The one-dimensional soft-Coulomb model of He–H–H

Four electrons on a continuous line repel by w(r) = 1/√(r² + 0.25), in atomic units. Fixed nuclei of charges 2, 1 and 1 at x = −2, 0 and 2 attract each with v(x) = −2/√((x + 2)² + 0.25) − 1/√(x² + 0.25) − 1/√((x − 2)² + 0.25). E is the lowest singlet, and E′ the second singlet. Nuclear repulsion is not included.

Bounds, including those on v and orbital energies, are rounded outwards (lower ones down, upper ones up). Gaps come from the printed numbers.

Cutting the line at ±20 with Neumann conditions can only lower E, and v ≥ −0.207 outside. With one, two, three or four electrons out there, their repulsion dropped and the rest bounded as below, the energy is at least −7.541 − 0.207 = −7.748, −5.888 − 2 × 0.207 = −6.302, −3.498 − 3 × 0.207 = −4.119 or −4 × 0.207 = −0.828. So a lower bound for |x| < 20 holds on the whole line, up to −7.748.

At the nuclei, v(−2) = −4 − 1/√4.25 − 1/√16.25 = −4.733, v(0) = −2/√4.25 − 2 − 1/√4.25 = −3.455 and v(2) = −2/√16.25 − 1/√4.25 − 2 = −2.981. Inside the cuts, orbitals 1 to 5 have energies of at least −3.498, −2.676, −2.111, −1.521, −1.022. Dropping w gives E ≥ −2 × 3.498 − 2 × 2.676 = −12.348.

A preliminary trial state gives E ≤ −8.36. Bazley's inequality w ≥ P[P(w + c)⁻¹P]⁻¹P − c holds for any projection P and shift c > 0. If P keeps the orbital products with energy under the cutoff −8.36 + 6c, all others stay at or above −8.36, and a finite matrix gives the bound. Projected singly, the pairs in the orbitals (1,1,2,2), even or odd under exchange, would trade means for harmonic means:
pair | number | ⟨w⟩ | 1/⟨1/(w + 0.1)⟩ − 0.1
(1,1) even | 1 | 1.294 | 1.085
(1,2) odd | 3 | 0.650 − 0.126 ≈ 0.524 | 0.451
(1,2) even | 1 | 0.650 + 0.126 ≈ 0.776 | 0.552
(2,2) even | 1 | 1.003 | 0.716
First order is about −12.348 + 1.294 + 3 × 0.524 + 0.776 + 1.003 ≈ −7.703. The cutoff −7.76 keeps 219 singlets and gives −8.466. The best trial state's main configurations in the first eight orbitals have these uncertified weights.
orbitals | energy | in that matrix's lowest state | in the best trial state
(1,1,2,2) | −2 × 3.498 − 2 × 2.676 = −12.348 | 0.4812 | 0.4699
(1,1,2,3) | −2 × 3.498 − 2.676 − 2.111 = −11.783 | 0.4016 | 0.4015
(1,1,2,4) | −2 × 3.498 − 2.676 − 1.521 = −11.193 | 0.0528 | 0.0536
(1,2,2,3) | −3.498 − 2 × 2.676 − 2.111 = −10.961 | 0.0125 | 0.0102
(1,2,3,4) | −3.498 − 2.676 − 2.111 − 1.521 = −9.806 | 0.0082 | 0.0100
(1,2,2,4) | −3.498 − 2 × 2.676 − 1.521 = −10.371 | 0.0081 | 0.0099
(1,1,2,5) | −2 × 3.498 − 2.676 − 1.022 = −10.694 | 0.0101 | 0.0097
all others | – | 0.0255 | 0.0352

Rayleigh–Ritz with walls at ±20 gives upper bounds, and gaps are relative to w's effect, 3.96.
c | cutoff | Neumann states | lower | upper | gap | time
0.1 | −7.76 | 219 | −8.466 | −8.381 | 2.1% | 0.16 s
0.3 | −6.56 | 708 | −8.434 | −8.386 | 1.2% | 0.46 s
So −8.434 ≤ E ≤ −8.386. Removing electrons in turn (the least spin is lowest, by Lieb–Mattis) leaves [He–H–H]⁺ in [−7.541, −7.520], costing 0.845 to 0.914, then [He–H–H]²⁺ in [−5.88736, −5.88640], costing 1.63264 to 1.65460, then [He–H–H]³⁺ in [−3.49725, −3.49723], costing 2.38915 to 2.39013.

The same method encloses the other state.
state | bound without w (inside the cuts) | main orbitals and weight | lower | upper | minus E
second singlet | −11.783 | (1,1,3,3), 33% | −7.815 | −7.769 | [0.571, 0.665]

Moving the three nuclei gives:
spacings | nuclear repulsion | that plus E | E′ − E
1, 1 | 3w(1) + 2w(2) = 3.6534 | [−6.371, −6.309] | [0.497, 0.633]
1.5, 1.5 | 3w(1.5) + 2w(3) = 2.5550 | [−6.534, −6.482] | [0.566, 0.679]
2, 2 | 3w(2) + 2w(4) = 1.9514 | [−6.483, −6.434] | [0.571, 0.665]
2.5, 2.5 | 3w(2.5) + 2w(5) = 1.5747 | [−6.451, −6.388] | [0.543, 0.686]
3.5, 3.5 | 3w(3.5) + 2w(7) = 1.1335 | [−6.440, −6.372] | [0.595, 0.773]
So along this path the total has a local minimum between (1, 1) and (2.5, 2.5).